Order of two Bloch levels at M in a tetragonal lattice with space group P4̄m2

A particle in the infinite continuum has H = −∇² + V, with

V = 0.2 C₁ + 0.2 C₂ + 0.1 C₃
C₁ = cos z
C₂ = cos x + cos y
C₃ = cos x sin z − cos y sin z

The coordinates are the phases bᵢ·r of the cell's reciprocal basis, so ∇² = ∂x² + ∂y² + 0.75∂z², with energies in units of ħ²b₁²/2m. Reciprocal vectors G = (h, j, l) have integer entries, and |G|² = h² + j² + 0.75l².

At Bloch vector k = (1/2, 1/2, 0), sector A is even under (x, y, z) → (−y, −x, −z), and odd under (−x, y, z). Sector B is even under (−x, y, z) and (−y, −x, −z). Bound their lowest levels, E_A and E_B, and Δ = E_B − E_A.

Bounds are rounded outwards (lower ones down, upper ones up). Percentages, and bounds on Δ for this V, come from the printed numbers.

Term by term V ≥ −(0.2×1 + 0.2×2 + 0.1×2) = −0.8, and subdividing the cell proves V ≥ v = −0.601.

Sector A has symmetrized waves of kinetic energy 0.5, 1.25, 2.5, …, of which seven are needed.

function | kinetic energy t | mean square
f₁ = sin(x/2) sin(y/2) | 0.5 | 1/4
f₂ = sin(x/2) sin(y/2) cos z | 1.25 | 1/8
f₃ = sin(3x/2) sin(y/2) + sin(x/2) sin(3y/2) | 2.5 | 1/2
f₄ = sin(3x/2) sin(y/2) cos z + sin(x/2) sin(3y/2) cos z | 3.25 | 1/4
f₅ = sin(3x/2) sin(y/2) sin z − sin(x/2) sin(3y/2) sin z | 3.25 | 1/4
f₆ = sin(x/2) sin(y/2) cos 2z | 3.5 | 1/8
f₇ = sin(3x/2) sin(y/2) sin 2z − sin(x/2) sin(3y/2) sin 2z | 5.5 | 1/4

C₁f₁ = f₂
C₂f₁ = −f₁ + (1/2) f₃
C₃f₁ = (1/2) f₅
Vf₁ = −0.2 f₁ + 0.2 f₂ + 0.1 f₃ + 0.05 f₅
C₁f₂ = (1/2) f₁ + (1/2) f₆
C₂f₂ = −f₂ + (1/2) f₄
C₃f₂ = (1/4) f₇
Vf₂ = 0.1 f₁ − 0.2 f₂ + 0.1 f₄ + 0.1 f₆ + 0.025 f₇

So f₁ has energy θ = 0.5 − 0.2 = 0.3, and squared couplings (after normalization) w₂ = 0.2²/2 = 0.02, w₃ = 0.1²×2 = 0.02 and w₅ = 0.05² = 0.0025. Orthogonal to f₁ and f₂, H ≥ t + v ≥ 2.5 − 0.601 = 1.899. So E = 0.2609 is a lower bound if the Schur complement of H − E on f₁ and f₂ is nonnegative. Each other function lowers that by at most the product of its couplings over t + v − E, which leaves 1/4 × [[a, b], [b, c]], with
a = 0.0391 − 0.02/1.6381 − 0.0025/2.3881 ≥ 0.02584
c = 0.39455 − 0.01/2.3881 − 0.005/2.6381 − 0.000625/4.6381 ≥ 0.38833
b = 0.1
As a > 0 and ac ≥ b², E_A ≥ 0.2609. From above, f₁ + u f₂ has energy (0.3 + 0.2 u + 0.525 u²)/(1 + 0.5 u²), and u = −0.26 gives E_A ≤ 0.2743.

Sector B starts at t = 0.5, 1.25, 2.5, …, of which seven are needed.

function | t | mean square
g₁ = cos(x/2) cos(y/2) | 0.5 | 1/4
g₂ = cos(x/2) cos(y/2) cos z | 1.25 | 1/8
g₃ = cos(3x/2) cos(y/2) + cos(x/2) cos(3y/2) | 2.5 | 1/2
g₄ = cos(3x/2) cos(y/2) cos z + cos(x/2) cos(3y/2) cos z | 3.25 | 1/4
g₅ = cos(3x/2) cos(y/2) sin z − cos(x/2) cos(3y/2) sin z | 3.25 | 1/4
g₆ = cos(x/2) cos(y/2) cos 2z | 3.5 | 1/8
g₇ = cos(3x/2) cos(y/2) sin 2z − cos(x/2) cos(3y/2) sin 2z | 5.5 | 1/4

C₁g₁ = g₂
C₂g₁ = g₁ + (1/2) g₃
C₃g₁ = (1/2) g₅
Vg₁ = 0.2 g₁ + 0.2 g₂ + 0.1 g₃ + 0.05 g₅
C₁g₂ = (1/2) g₁ + (1/2) g₆
C₂g₂ = g₂ + (1/2) g₄
C₃g₂ = (1/4) g₇
Vg₂ = 0.1 g₁ + 0.2 g₂ + 0.1 g₄ + 0.1 g₆ + 0.025 g₇

Here θ = 0.5 + 0.2 = 0.7, and w₂ = 0.2²/2 = 0.02, w₃ = 0.1²×2 = 0.02 and w₅ = 0.05² = 0.0025. Keeping g₁ and g₂, with E = 0.656 below 2.5 − 0.601:
a = 0.044 − 0.02/1.243 − 0.0025/1.993 ≥ 0.0266
c = 0.397 − 0.01/1.993 − 0.005/2.243 − 0.000625/4.243 ≥ 0.3896
b = 0.1
As a > 0 and ac ≥ b², E_B ≥ 0.656. From above, g₁ + u g₂ has energy (0.7 + 0.2 u + 0.725 u²)/(1 + 0.5 u²), and u = −0.26 gives E_B ≤ 0.675.

So far 0.3817 ≤ Δ ≤ 0.4141, which already puts A lower. Now let P project on a sector's n functions of least kinetic energy, listed above or not. Ritz's upper bound ignores the rest. Schur's lower bound keeps the couplings to them, but lowers V to −0.601 among them. Aronszajn's lowers W = V + 0.601 ≥ 0 to WP(PWP)⁻¹PW, and also bounds the second level, which Temple's inequality needs.

sector | n | Ritz (upper) | Schur | Aronszajn | Temple | (upper − best lower)/splitting | time
A | 1 | 0.300 | 0.238 | 0.245 | 0.202 | 14% | 3 ms
A | 3 | 0.2652 | 0.2635 | 0.2636 | 0.2603 | 0.40% | 2 ms
A | 7 | 0.263865 | 0.263838 | 0.263838 | 0.263693 | 0.0068% | 2 ms
A | 16 | 0.26384080 | 0.26384073 | 0.26384073 | 0.26384012 | 1.8×10⁻⁵% | 2 ms
B | 1 | 0.70 | 0.52 | 0.54 | 0.33 | 40% | 3 ms
B | 3 | 0.6643 | 0.6620 | 0.6620 | 0.6586 | 0.58% | 2 ms
B | 7 | 0.662639 | 0.662603 | 0.662603 | 0.662427 | 0.0090% | 4 ms
B | 16 | 0.66260764 | 0.66260754 | 0.66260754 | 0.66260668 | 2.5×10⁻⁵% | 3 ms

Hence 0.39876674 ≤ Δ ≤ 0.39876691, and A is lower. Among all the levels at this k (uncertified), E_A is band 1 and E_B is band 4.

First-order perturbation theory gives Δ = 0.4. Second order gives 0.3 − 0.02/0.75 − 0.02/2 − 0.0025/2.75 ≈ 0.262424 for A, which is provably too low, by about 0.36% of |Δ|. For B it gives 0.7 − 0.02/0.75 − 0.02/2 − 0.0025/2.75 ≈ 0.662424, which is provably too low, by about 0.046% of |Δ|.

With λV in place of V, second order predicts Δ ≈ 0.4 λ.

λ | predicted | certified Δ
−1 | −0.400 | [−0.399, −0.398]
0.25 | 0.100 | [0.0999, 0.1000]
0.5 | 0.200 | [0.199, 0.200]
1 | 0.400 | [0.398, 0.399]
2 | 0.800 | [0.790, 0.791]
4 | 1.60 | [1.52, 1.53]